Effective mass along ∇y from the ground state's density, in a triclinic lattice with space group P1

In the infinite continuum, H = −∇² + (∇²√ρ)/√ρ has ground state √ρ, where

ρ = 1 + 0.2 C₁ + 0.2 C₂ + 0.35 C₃ − 0.2 C₄
C₁ = cos x
C₂ = sin y
C₃ = cos z
C₄ = cos(x − y)

The coordinates are the phases of the reciprocal basis vectors, in which ∇² = ∂x² + 0.5∂x∂y + 0.25∂x∂z + 1.25∂y² + 0.75∂y∂z + 1.5∂z². For small k along ∇y the lowest band is φ|k|². Bound φ = m/m*, which is also a mean-field condensate's superfluid fraction at this density.

Bounds are rounded outwards (lower ones down, upper ones up). Percentages come from the printed numbers.

For periodic u, the state √ρ exp(iκ(y + u)) has energy κ²J, where J = ⟨ρ|∇(y + u)|²⟩ is a mean over the cell. The best u is exact to order κ², so φ = min J/1.25. Subdividing the cell proves 0.13 ≤ ρ ≤ 1.87, so φ ≥ 0.13. By Cauchy–Schwarz, any conserved current also gives a lower bound. A uniform one gives φ ≥ 1/⟨1/ρ⟩ ≥ 0.83. At fixed y, ρ averages to 1 + 0.2 sin y, so the best u(y) gives the harmonic mean of that, φ ≤ 0.980.

Any u has a residual r = ∇·ρ∇(y + u), and correcting it would lower J by exactly ⟨r (−∇·ρ∇)⁻¹ r⟩. Replacing ρ there by its extremes puts the minimum between J − R/0.13 and J − R/1.87, where R = ⟨r (−∇²)⁻¹ r⟩. These 20 waves are needed, with −∇²f = tf:

wave | t | mean square
f₁ = sin x | 1 | 1/2
f₂ = cos y | 1.25 | 1/2
f₃ = sin z | 1.5 | 1/2
f₄ = sin(x − y) | 1.75 | 1/2
f₅ = cos x | 1 | 1/2
f₆ = sin y | 1.25 | 1/2
f₇ = cos(x − y) | 1.75 | 1/2
f₈ = cos(y − z) | 2 | 1/2
f₉ = sin(x − z) | 2.25 | 1/2
f₁₀ = cos(x + y) | 2.75 | 1/2
f₁₁ = sin(x + z) | 2.75 | 1/2
f₁₂ = sin(x − y + z) | 2.75 | 1/2
f₁₃ = cos(y + z) | 3.5 | 1/2
f₁₄ = sin(x − y − z) | 3.75 | 1/2
f₁₅ = sin 2x | 4 | 1/2
f₁₆ = sin(2x − y) | 4.25 | 1/2
f₁₇ = cos(x − 2y) | 5 | 1/2
f₁₈ = sin 2y | 5 | 1/2
f₁₉ = sin 2z | 6 | 1/2
f₂₀ = sin(2x − 2y) | 7 | 1/2

∇y·∇C₁ = −0.25 f₁, ∇y·∇C₂ = 1.25 f₂, ∇y·∇C₃ = −0.375 f₃ and ∇y·∇C₄ = f₄. So u = 0 has r = −0.05 f₁ + 0.25 f₂ − 0.13125 f₃ − 0.2 f₄ and R = 0.05²×(1/2)/1 + 0.25²×(1/2)/1.25 + 0.13125²×(1/2)/1.5 + 0.2²×(1/2)/1.75 ≈ 0.04342, giving 0.732 ≤ φ ≤ 0.982, which gains nothing from below. Next vary u in f₁, f₂, f₃ and f₄.

−∇·(C₁∇f₁) = f₁₅
−∇·(C₂∇f₁) = (3/8) f₇ − (5/8) f₁₀
−∇·(C₃∇f₁) = (7/16) f₉ + (9/16) f₁₁
−∇·(C₄∇f₁) = (1/8) f₆ + (7/8) f₁₆
−∇·(C₁∇f₂) = (1/2) f₇ + (3/4) f₁₀
−∇·(C₂∇f₂) = (5/4) f₁₈
−∇·(C₃∇f₂) = (7/16) f₈ + (13/16) f₁₃
−∇·(C₄∇f₂) = (1/8) f₅ + (9/8) f₁₇
−∇·(C₁∇f₃) = −(11/16) f₉ + (13/16) f₁₁
−∇·(C₂∇f₃) = (9/16) f₈ − (15/16) f₁₃
−∇·(C₃∇f₃) = (3/2) f₁₉
−∇·(C₄∇f₃) = (5/8) f₁₂ − (7/8) f₁₄
−∇·(C₁∇f₄) = −(1/2) f₆ + (5/4) f₁₆
−∇·(C₂∇f₄) = −(3/8) f₅ + (11/8) f₁₇
−∇·(C₃∇f₄) = (3/4) f₁₂ + f₁₄
−∇·(C₄∇f₄) = (7/4) f₂₀

With coefficients c₁, c₂, c₃ and c₄, J = 1.25 + 0.05 c₁ − 0.25 c₂ + 0.13125 c₃ + 0.2 c₄ + 0.5 c₁² + 0.625 c₂² + 0.75 c₃² + 0.875 c₄². Near its minimum, u = −0.05 f₁ + 0.2 f₂ − 0.09 f₃ − 0.11 f₄ has J ≈ 1.2066 and
r = 0.00375 f₃ − 0.0075 f₄ − 0.00325 f₅ − 0.01225 f₆ − 0.01625 f₇ − 0.0205 f₈ − 0.00471875 f₉ − 0.03625 f₁₀ + 0.02446875 f₁₁ + 0.017625 f₁₂ − 0.07375 f₁₃ + 0.05425 f₁₄ + 0.01 f₁₅ + 0.01875 f₁₆ + 0.07525 f₁₇ − 0.05 f₁₈ + 0.04725 f₁₉ − 0.0385 f₂₀.
Then R ≈ 0.00301 (its largest parts being 26% from f₁₃, 19% from f₁₇ and 13% from f₁₄), so 0.946 ≤ φ ≤ 0.964. The best u has the symmetry of ∇y·∇ρ, and all such waves up to a cutoff give:

symmetrized waves in u | J/1.25 ≤ | φ ≥ | φ ≤ | width/(1 − φ) | time
8 with t ≤ 1.75 | 0.966 | 0.947 | 0.964 | 45% | 1 ms
20 with t ≤ 3.25 | 0.965 | 0.949 | 0.964 | 40% | 1 ms
50 with t ≤ 6 | 0.9627 | 0.9600 | 0.9625 | 6.6% | 10 ms
112 with t ≤ 10.5 | 0.96226 | 0.96161 | 0.96221 | 1.6% | 1 ms
248 with t ≤ 18 | 0.962136 | 0.962047 | 0.962130 | 0.22% | 12 ms
464 with t ≤ 27.25 | 0.962119 | 0.962101 | 0.962118 | 0.045% | 34 ms

So 1.039373 ≤ m*/m ≤ 1.039392. Second order in ρ − 1 gives 1 − 0.04342/1.25, which is provably too high, by about 8.3% of 1 − φ. Along ∇x, φ lies in [0.9697, 0.9698], so that direction is lighter. Along ∇z, φ lies in [0.9312, 0.9313], so that direction is heavier.

Changing the modulation gives:

ρ | second order | certified φ
1 + 0.1 C₁ + 0.1 C₂ + 0.175 C₃ − 0.1 C₄ | 0.9913 | [0.9911, 0.9912]
1 + 0.2 C₂ + 0.35 C₃ − 0.2 C₄ | 0.9663 | [0.9638, 0.9639]
1 + 0.2 C₁ + 0.35 C₃ − 0.2 C₄ | 0.9853 | [0.9843, 0.9844]
1 + 0.2 C₁ + 0.2 C₂ − 0.2 C₄ | 0.9699 | [0.9686, 0.9687]
1 + 0.2 C₁ + 0.2 C₂ + 0.35 C₃ | 0.9744 | [0.9727, 0.9728]